The monomer–dimer gas on the square-kagome lattice with two types of bond

The infinite square-kagome lattice has sites A to F in each cell (r₁,r₂). With a bare letter meaning cell 0, the bonds of type 1 are the translates of A–C, A–F(0,−1), B–C(1,0), B–F(0,−1), C–D, C–E(−1,0), D–F and E–F; those of type 2 are the translates of A–B, A–D, B–E and D–E. Dimers cover bonds, no two sharing a site, with activity z on type 1 and 2z on type 2, where z = 1. Bound the pressure p = lim (ln Z)/N per site.

Bounds are rounded outwards (lower ones down, upper ones up). Gaps and percentages come from the printed numbers.

By Heilmann–Lieb the matching polynomial's roots are real, with squares x ≤ 4×5 = 20, as a path continues along bonds of total weight at most 5. So p is the mean of g(x) = ½ ln(1 + x), whose derivatives alternate in sign. By Godsil, ⟨xᵏ⟩ counts closed walks of length 2k on the tree of self-avoiding paths, each outward step weighted by its activity over z.

From A, B, D or E, the paths of 1, 2, … steps weigh 6, 22, 78, 254, 838, and the closed walks of 2, 4, … steps 6, 6² + 2×3 + 2×2×4 = 58, 6³ + 2×6×22 + 2×3² + 2×2×4² + 78 = 640, then 7510 and 91248.
From C or F, the paths of 1, 2, … steps weigh 4, 20, 68, 244, 724, and the closed walks of 2, 4, … steps 4, 4² + 4×5 = 36, 4³ + 2×4×20 + 4×5² + 68 = 392, then 4620 and 56720.
With four rings of 3 bonds per cell, of total weight 8, the mean first departs from that on the tree of all non-reversing paths at k = 3: 1696/3 − 6×8/6 = 1672/3.

For k = 0, 1, …, the moments mₖ = ⟨xᵏ⟩ begin 1, 16/3, 152/3, 1672/3, 19640/3, 239216/3, 2981552/3, 12590224. The means of (20 − x)xᵏ begin 44/3, 56, 456, 4600, 153584/3, 1802768/3.

A Gauss, Radau or Lobatto rule replaces the spectrum by a few weighted nodes with the same moments up to order K, fixing none, one or both ends of x's range as nodes. The others are the roots of a polynomial that is orthogonal under the weight which vanishes at those ends. The rule integrates a Hermite interpolant of g, whose remainder has one sign, so rules with a node at 0 give lower bounds and the others upper bounds.
K = 1: Lobatto gives (11/15) g(0) + (4/15) g(20), so p ≥ 0.405.
   Gauss gives g(16/3), so p ≤ 0.923.
K = 2: Radau gives (25/57) g(0) + (32/57) g(19/2), so p ≥ 0.660.
   Radau gives (242/267) g(42/11) + (25/267) g(20) ≈ 0.713 + 0.143, so p ≤ 0.856.
K = 3: Lobatto gives (37/95) g(0) + 0.5800 g(57/7) + (38/1245) g(20) ≈ 0 + 0.642 + 0.046, so p ≥ 0.688.
   Gauss, from the roots of 25x² − 323x + 456, gives 0.6162 g(1.613) + 0.3838 g(11.31) ≈ 0.296 + 0.482, so p ≤ 0.778.
K = 4: Radau, from the roots of 19x² − 313x + 988, gives (211/741) g(0) + 0.42772 g(4.2562) + 0.28753 g(12.217) ≈ 0 + 0.355 + 0.371, so p ≥ 0.726.
   Radau, from the roots of 333x² − 3931x + 4656, gives 0.5722 g(1.336) + 0.41829 g(10.469) + 0.009499 g(20) ≈ 0.2427 + 0.5102 + 0.0145, so p ≤ 0.768.
K = 5: Lobatto, from the roots of 2328x² − 36061x + 102411, gives 0.2657 g(0) + 0.41415 g(3.7457) + 0.3175 g(11.74) + 0.002653 g(20) ≈ 0 + 0.322 + 0.404 + 0.004, so p ≥ 0.730.
   Gauss, from the roots of 2532x³ − 49889x² + 237319x − 149160, gives 0.4413 g(0.7390) + 0.3248 g(6.289) + 0.2339 g(12.68) ≈ 0.122 + 0.323 + 0.306, so p ≤ 0.751.
K = 6: Radau, from the roots of 339x³ − 8040x² + 54187x − 90719, gives 0.2221 g(0) + 0.3435 g(2.510) + 0.2452 g(8.191) + 0.18918 g(13.015) ≈ 0 + 0.2157 + 0.2720 + 0.2497, so p ≥ 0.737.
   Radau, from the roots of 18837x³ − 350976x² + 1527368x − 827574, gives 0.4133 g(0.6299) + 0.3252 g(5.643) + 0.2606 g(12.36) + 0.0008518 g(20) ≈ 0.101 + 0.308 + 0.338 + 0.001, so p ≤ 0.748.

Gaps are relative to the last row's midpoint, p ≈ 0.742, and some odd K are skipped.
K | p ≥ | p ≤ | gap/p
6 | 0.737 | 0.748 | 1.5%
7 | 0.7385 | 0.7441 | 0.75%
8 | 0.7408 | 0.7436 | 0.38%
10 | 0.74165 | 0.74247 | 0.11%
12 | 0.74190 | 0.74215 | 0.034%
14 | 0.741962 | 0.742036 | 0.010%
These rules and 14 exact moments took 0.4 s. The Mayer series begins 8/3 − 38/3 + 836/9 − 2455/3 ≈ −735.4, with growing terms. At K = 8, knowing only x ≤ 40 gives p ≤ 0.7439, and having no ceiling p ≤ 0.7441, which multiply the gap by 1.1 and 1.2.

The covered share of the sites is ρ = ⟨zx/(1 + zx)⟩. Its derivatives in x alternate too, and the rules without the top node are Padé approximants. These are the first few.
ρ ≤ 16z/(3 + 16z) ≤ 0.8422
ρ ≥ 32z/(6 + 57z) ≥ 0.5079
ρ ≤ (400z + 1368z²)/(75 + 969z + 1368z²) ≤ 0.7331
ρ ≥ (304z + 2120z²)/(57 + 939z + 2964z²) ≥ 0.6121
ρ ≤ (40512z + 413360z² + 447480z³)/(7596 + 149667z + 711957z² + 447480z³) ≤ 0.6846
K = 14 gives 0.65698 ≤ ρ ≤ 0.65755. The Bethe approximation, which ignores rings, gives p ≈ 0.7469, and that lies 0.66% of p above the upper bound.